Choosing N-representability conditions beyond P, Q and G: 8 electrons in 8 orbitals of the molecule CC1OO1 with its C1–C2 bond stretched to 2.90 Å

The molecule C₂H₄O₂ (SMILES CC1OO1, with its heavy atoms numbered from the left), with its C1–C2 bond stretched from 1.50 to 2.90 Å. Bond lengths in Å: C2–O3, C2–O4 1.37; C1–H7 1.09. We keep 8 electrons in 8 localized RHF/6-31G orbitals, and freeze the other 24. Filled in the mean field: 1 = σ(C2–O3), 2 = σ(C2–O4), 3 = σ(C1–H7), 4 = σ(C1–C2). Empty: 5 = σ*(C1–C2), 6 = σ*(C2–O3), 7 = σ*(C2–O4), 8 = σ*(C1–H7).

H = Σ h_pq E_pq + ½ Σ (pq|rs)(E_pq E_rs − δ_qr E_ps), where E_pq = a_p†a_q + b_p†b_q, and a and b annihilate up and down electrons. Our bounds are for this finite model, defined by these rounded integrals, with h_pq = h_qp, (pq|rs) = (qp|rs) = (rs|pq) and all others zero. Repulsion integrals under 15 were replaced by their mean field. All energies are in millihartree.
h11 = −3457, h22 = −3470, h33 = −2573, h44 = −2748, h55 = −2521, h66 = −2557, h77 = −2562, h88 = −1665, h12 = −156, h13 = 2, h14 = −98, h15 = 21, h16 = −128, h17 = −67, h23 = −1, h24 = −98, h25 = 22, h26 = −67, h27 = −128, h34 = −30, h35 = −32, h38 = −90, h45 = 304, h46 = −81, h47 = −81, h48 = −48, h56 = 50, h57 = 50, h58 = −50, h67 = 17, h68 = 5, h78 = −3
(11|11) = 782, (11|22) = 406, (11|33) = 142, (11|44) = 324, (11|55) = 292, (11|66) = 663, (11|77) = 434, (11|88) = 141, (22|22) = 782, (22|33) = 149, (22|44) = 324, (22|55) = 292, (22|66) = 434, (22|77) = 663, (22|88) = 146, (33|33) = 691, (33|44) = 285, (33|55) = 372, (33|66) = 151, (33|77) = 154, (33|88) = 636, (44|44) = 460, (44|55) = 416, (44|66) = 367, (44|77) = 367, (44|88) = 277, (55|55) = 451, (55|66) = 320, (55|77) = 320, (55|88) = 362, (66|66) = 640, (66|77) = 479, (66|88) = 149, (77|77) = 640, (77|88) = 151, (88|88) = 635
(16|16) = 175, (27|27) = 175, (35|35) = 26, (38|38) = 158, (45|45) = 158, (46|46) = 26, (47|47) = 26, (56|56) = 18, (57|57) = 18, (58|58) = 19, (67|67) = 24
(11|14) = 22, (11|15) = 26, (11|16) = −97, (11|17) = 23, (11|26) = 22, (11|27) = 49, (11|45) = −115, (11|46) = 40, (11|56) = −31, (11|67) = 26, (22|16) = 49, (22|17) = 22, (22|24) = 22, (22|25) = 26, (22|26) = 23, (22|27) = −97, (22|45) = −115, (22|47) = 40, (22|57) = −31, (22|67) = 26, (33|15) = −16, (33|25) = −17, (33|45) = 122, (33|48) = 24, (44|15) = −15, (44|16) = 70, (44|25) = −15, (44|27) = 70, (44|34) = 15, (44|35) = 16, (44|38) = 45, (44|45) = −72, (55|15) = −16, (55|16) = 48, (55|25) = −16, (55|27) = 48, (55|38) = 81, (55|45) = 17, (66|14) = 18, (66|15) = 18, (66|16) = −15, (66|17) = 15, (66|26) = 15, (66|27) = 77, (66|45) = −140, (66|46) = 22, (66|56) = −15, (66|67) = 19, (77|16) = 77, (77|17) = 15, (77|24) = 18, (77|25) = 18, (77|26) = 15, (77|27) = −15, (77|45) = −140, (77|47) = 22, (77|57) = −15, (77|67) = 19, (88|15) = −16, (88|25) = −16, (88|38) = −22, (88|45) = 118, (88|48) = 22
(14|45) = −16, (14|46) = 15, (15|16) = −19, (16|27) = 44, (16|45) = −41, (17|67) = 16, (24|45) = −16, (24|47) = 15, (25|27) = −19, (26|67) = 16, (27|45) = −41, (34|35) = 17, (35|58) = 19, (38|45) = 39, (46|56) = −19, (47|57) = −19

How cheaply can we bound the energy E of the lowest singlet to within 0.4? The variational 2-RDM (two-electron reduced density matrix) lower bound, or bootstrap, is a semidefinite program. Its unknowns are the one- and two-body moments (expectation values), and it minimizes ⟨H⟩ under conditions that the true state meets. The moments that it finds, the minimizer, need not be those of any state. They can be taken real, and averaged over spin rotations. We start with the sum rules ⟨N⟩ = 8, ⟨E_pq N⟩ = 8⟨E_pq⟩ and ⟨S²⟩ = 0, and with ⟨O†O⟩ ≥ 0 for every O that removes two electrons (the P condition), adds two (Q) or moves one (G). At each step we try further conditions, going on to larger ones, up to a limit, if none gains much. We shortlist them by their results, and from that list keep the cheapest that meets the target, or else the cheapest that gains at least nine tenths as much as the best.

For orbital 1, say, α1 = a1†a1, β1 = b1†b1, α1′ = 1 − α1, n1 = E11, m1 = 2 − n1, S1 is its spin, and s1 and d1 project on single and double occupation. A configuration lists the number of electrons in each orbital. The upper bound comes from a trial state, here the lowest singlet eigenvector, at −15371.416. Its main configurations, with their weights rounded down, are 22220000 86.6%, 22202000 8.8%, 22211000 1.0%, 02220200 0.71%, 20220020 0.71%, 22020002 0.70%. Numbers are computed in floating point unless they are called proved. Proved bounds are rounded outwards. Unproved energies and gains can be off by 1 in their last digit, as we round them so that they add up. Working uses the printed numbers, an expectation value given without working uses the unrounded moments, and a 0 may be a small number rounded.

Step 1. P, Q and G give −15375.923, which leaves a gap of 4.507. We show a few of the moments, rounded, in units of 10⁻⁴. We mostly pick ones that differ a lot from the trial state's, or that a test below depends on.
moment | meaning | trial state | minimizer
m1m3 | holes in σ(C2–O3) times holes in σ(C1–H7) | 4 | 234
m1n8 | holes in σ(C2–O3) times electrons in σ*(C1–H7) | 4 | 215
m3n5 | holes in σ(C1–H7) times electrons in σ*(C1–C2) | 72 | 298
m3n6 | holes in σ(C1–H7) times electrons in σ*(C2–O3) | 4 | 231
m3n8 | holes in σ(C1–H7) times electrons in σ*(C1–H7) | 340 | 382
E64² | a pair from σ(C1–C2) to σ*(C2–O3) | −199 | −603
E83E54 | electrons from σ(C1–H7) to σ*(C1–H7) and from σ(C1–C2) to σ*(C1–C2) | −660 | −809
Against the trial state, the minimizer changes the terms of H that move no electrons by +3.71. Among the others, it saves most on moving two electrons from σ(C1–H7) and σ(C1–C2) to σ*(C1–C2) and σ*(C1–H7) (−1.16), then a pair from σ(C1–C2) to σ*(C2–O3) (−1.05), then a pair from σ(C1–C2) to σ*(C2–O4) (−1.05).
With K = n5 + n6 + n7 + n8 electrons excited, ⟨K(K − 1)⟩/⟨K⟩ would be 1 for double excitations alone. It is 1.06 in the trial state and 1.69 in the minimizer, whose excitations come in larger bunches.

To find the numbered tests, we scan thousands of simple inequalities at the minimizer, and pick a few that it breaks, favouring short ones with a large estimated gain.

(1) X = β5 + α8 + β8 − α3′ − β3′ takes integer values, so X(X − 1) ≥ 0.
⟨½X(X − 1)⟩ = ⟨α3′ + β3′ + α3′β3′ − α3′β5 − β3′β5 − α3′α8 − β3′α8 − α3′β8 − β3′β8 + β5α8 + β5β8 + α8β8⟩ = 106 + 106 + 98 − 77 − 72 − 99 − 92 − 92 − 99 + 32 + 23 + 89 = −77, which is impossible. The trial state gives 5.

Erdahl's T2 condition is ⟨O†O + OO†⟩ ≥ 0 for any sum O of products of a creator followed by two annihilators. The three-body terms cancel. T2′ extends T2 by letting each of its two squares add its own single annihilators, on any of the same orbitals, to O. Braces limit O to some orbitals. Three sets in braces give the orbitals for each of O's three factors. We can ask that a few orbitals have a positive reduced density matrix, with only the electron numbers and spins that the other orbitals can complete. Its higher moments are new unknowns, shared with any other condition on those orbitals.
A condition's cost is its number of Lagrange multipliers: one for an equation or inequality, and r(r + 1)/2 for each spin block with r rows, which makes 6304 for P, Q and G. Its least eigenvalue is that of its matrix at the current minimizer, in the moments' units, with a row for each distinct product of operators. Its gain is the rise in the bound when we add it and solve again. A density matrix has a row for each allowed state. Higher moments are chosen to make the least eigenvalue as large as possible, even where kept conditions share them.
To search for good orbitals for a type of condition, we estimate the gains of many choices, solve with up to three of the most promising, and list the best. Other candidates may just take the orbitals of a numbered test. In all we solve with 11 conditions, and list 6.
condition | cost | least eigenvalue | gain
density matrix of {3,5,8} | 105 | −2.8 | 0.939
T2 on {3,4}†{3,4}{3,4,5,8} | 355 | −53 | 0.751
T2 on {3,4,8} | 423 | −57 | 0.715
T2′ on {3,4,8} | 606 | −58 | 0.768
density matrix of {3,4,5,8} | 945 | −1.5 | 1.385
T2′ on {3,4,5}†{3,8}{4,5,8} | 981 | −60 | 0.997
We keep the density matrix of {3,4,5,8}, and the gap falls to 3.122.

Step 2.
moment | meaning | trial state | minimizer
d6 | σ*(C2–O3) doubly occupied | 86 | 100
m4n6 | holes in σ(C1–C2) times electrons in σ*(C2–O3) | 60 | 267
m4n7 | holes in σ(C1–C2) times electrons in σ*(C2–O4) | 60 | 272
S4·S6 | spin correlation of σ(C1–C2) and σ*(C2–O3) | 0 | 14
E61E54 | electrons from σ(C2–O3) to σ*(C2–O3) and from σ(C1–C2) to σ*(C1–C2) | 625 | 767
⟨K(K − 1)⟩/⟨K⟩ is 1.57, against 1.06 in the trial state.

(2) The spin of σ(C1–C2) can couple to σ*(C2–O3) only while that holds one electron, and S4·S6 is −¾ in a singlet and ¼ in a triplet. So S4·S6 ≤ ¼ s6.
⟨¼ s6 − S4·S6⟩ = ¼(34) − 14 = −5.5, which is impossible. The trial state gives 8.2. Mixing in 5.5/13.7 ≈ 40% of the trial state would repair it, so alone it can close at most that much of the gap.

(3) This tests the amplitude for moving two electrons from σ(C2–O4) and σ*(C2–O3) to σ(C2–O3) and σ*(C2–O4) with the T2 operators u = b6†a2a6, v = b7†a2a7 and w = b6†a1a7, writing (u,v) for ⟨u†v + vu†⟩.
(u,u) = ⟨α2α6β6′ + α2′α6′β6⟩ = ⟨α6 − α2′α6 + α2′β6 − α6β6⟩ = 116 − 30 + 22 − 100 = 8
(v,v) = ⟨α2α7β7′ + α2′α7′β7⟩ = ⟨α7 − α2′α7 + α2′β7 − α7β7⟩ = 117 − 111 + 97 − 100 = 3
(w,w) = ⟨α1β6′α7 + α1′β6α7′⟩ = ⟨α7 + α1′β6 − α1′α7 − β6α7⟩ = 117 + 97 − 30 − 21 = 163
(u,v) = ⟨−a6†b7†b6a7⟩ = 4
(u,w) = ⟨a1†a7†a6a2⟩ = −51
(v,w) = ⟨−a1†b7†b6a2⟩ = 14
For O = 3u − 2v + w, (O,O) = 9(8) + 4(3) + 163 − 12(4) + 6(−51) − 4(14) = −163, which is impossible. The trial state gives 96.

T1 is like T2, but for products of three annihilators.
(4) This tests the amplitude for moving an electron from σ(C1–C2) to σ*(C1–C2) with the T1 operators u = a1a4b6, v = a1b5a6 and w = a1b4a6.
(u,u) = ⟨α1α4β6 + α1′α4′β6′⟩ = ⟨β6 + α1′α4′ − α1′β6 − α4′β6⟩ = 116 + 59 − 97 − 71 = 7
(v,v) = ⟨α1β5α6 + α1′β5′α6′⟩ = ⟨α1′ − α1′β5 − α1′α6 + β5α6⟩ = 119 − 68 − 111 + 66 = 6
(w,w) = ⟨α1β4α6 + α1′β4′α6′⟩ = ⟨α6 + α1′β4′ − α1′α6 − β4′α6⟩ = 116 + 73 − 111 − 71 = 7
(u,v) = ⟨−a6†b5†b6a4⟩ = −17
(u,w) = ⟨−a4†b6†b4a6⟩ = 9
(v,w) = ⟨−b5†b4α1′ + b5†b4α6⟩ = −12 + 15 = 3
For O = 2u + 2v − w, (O,O) = 4(7) + 4(6) + 7 + 8(−17) − 4(9) − 4(3) = −125, which is impossible. The trial state gives 70.

Occupation probabilities are only the diagonal of a density matrix: each pattern of up and down electrons on the orbitals gets a nonnegative probability. Three-positivity is ⟨O†O⟩ ≥ 0 for every O with terms of degree one and three, with the three-body moments as new unknowns.
We solve with 18 conditions, and list 12.
condition | cost | least eigenvalue | gain
(2) alone | 1 | – | 0.011
(4) with any coefficients | 6 | −14 | 0.037
density matrix of {4,6} | 15 | −2.9 | 0.012
occupation probabilities of {1,4,5,6} | 136 | 0.04 | 0.000
T2 on {6,7}†{1,2}{6,7} | 172 | −19 | 0.138
T1 on {1,4,5,6} | 220 | −42 | 0.446
T2 on {2,4,5} | 423 | −26 | 0.123
T2′ on {1,4,6} | 606 | −23 | 0.174
density matrix of {1,2,6,7} | 945 | −0.72 | 0.536
density matrix of {2,4,5,7} | 945 | −1.3 | 0.637
three-positivity on {2,4,7} | 1094 | −31 | 0.251
T2 on {2,4,5,6}†{1,6}{1,4,5,6} | 1386 | −48 | 0.411
We keep the density matrix of {2,4,5,7}, and the gap falls to 2.485.

Step 3.
moment | meaning | trial state | minimizer
m1m4 | holes in σ(C2–O3) times holes in σ(C1–C2) | 64 | 272
m4n6 | holes in σ(C1–C2) times electrons in σ*(C2–O3) | 60 | 276
n5n6 | electrons in σ*(C1–C2) times electrons in σ*(C2–O3) | 59 | 244
E61E54 | electrons from σ(C2–O3) to σ*(C2–O3) and from σ(C1–C2) to σ*(C1–C2) | 625 | 757
E64E56 | electrons from σ(C1–C2) to σ*(C2–O3) and from σ*(C2–O3) to σ*(C1–C2) | −11 | 34
⟨K(K − 1)⟩/⟨K⟩ is 1.41, against 1.06 in the trial state.

(5) This tests the amplitude for moving an electron from σ(C1–C2) to σ*(C1–C2) with the T2 operators u = b6†a5a6, v = b5†a1a6, w = b5†a4a5 and x = b6†a1a5.
(u,u) = ⟨α5α6β6′ + α5′α6′β6⟩ = ⟨β6 + α5α6 − α5β6 − α6β6⟩ = 117 + 57 − 65 − 101 = 8
(v,v) = ⟨α1β5′α6 + α1′β5α6′⟩ = ⟨α6 + α1′β5 − α1′α6 − β5α6⟩ = 117 + 66 − 110 − 65 = 8
(w,w) = ⟨α4α5β5′ + α4′α5′β5⟩ = ⟨α5 − α4′α5 + α4′β5 − α5β5⟩ = 1014 − 995 + 929 − 938 = 10
(x,x) = ⟨α1α5β6′ + α1′α5′β6⟩ = ⟨α5 − α1′α5 + α1′β6 − α5β6⟩ = 1014 − 62 + 97 − 65 = 984
(u,v) = ⟨−a5†b5†b6a1⟩ = −10
(u,w) = ⟨a6†b5†b6a4⟩ = 15
(u,x) = ⟨−a6†a1α5 + a6†a1β6⟩ = −24 + (−18) = −42
(v,w) = ⟨a1†a6†a5a4⟩ = −2
(v,x) = ⟨−a6†b6†b5a5⟩ = −88
(w,x) = ⟨−a4†b6†b5a1⟩ = 4
For O = 9u + 7v − 6w + x, (O,O) = 81(8) + 49(8) + 36(10) + 984 + 126(−10) − 108(15) + 18(−42) − 84(−2) + 14(−88) − 12(4) = −2364, which is impossible. The trial state gives 1606.

We solve with 14 conditions, and list 9.
condition | cost | least eigenvalue | gain
(5) with any coefficients | 10 | −14 | 0.039
occupation probabilities of {1,4,5,6} | 136 | 0.02 | 0.000
T2 on {5,6}†{1,5}{4,5,6} | 308 | −16 | 0.060
T2 on {1,4,6} | 423 | −18 | 0.128
density matrix of {1,4,5,6} | 945 | −1.2 | 0.600
density matrix of {1,2,6,7} | 945 | −0.42 | 0.452
three-positivity on {1,4,6} | 1094 | −31 | 0.228
T2 on {2,4,5,6}†{1,6}{1,4,5} | 1200 | −41 | 0.368
T2′ on {1,4,6}†{1,4,5}{4,5,6} | 1446 | −45 | 0.369
We keep the density matrix of {1,4,5,6}, and the gap falls to 1.885.

We stop here, as the program now has too many unknowns.

These three additions cost 2835, and fall short of the target. Leaving out each addition in turn would lose 1.019, 0.612 and 0.600. For comparison, P, Q and G would leave 1.129 with all of T1 at a cost of 15792, or 0.098 with all of T2′ at a cost of 164856.

For the conditions that we kept, the Lagrange multipliers write H as a constant plus terms with nonnegative expectation values (a sum-of-squares certificate, too long to print). Rounding them and the trial state, checking in exact arithmetic and rounding the result outwards proves −15373.302 ≤ E ≤ −15371.415.
Evaluating the certificate in the trial state shows where the remaining gap is, rounded so as to add up: 0.144 in P, 0.087 in Q, 1.265 in G, 0.057 in the density matrix of {3,4,5,8}, 0.168 in the density matrix of {2,4,5,7} and 0.164 in the density matrix of {1,4,5,6}.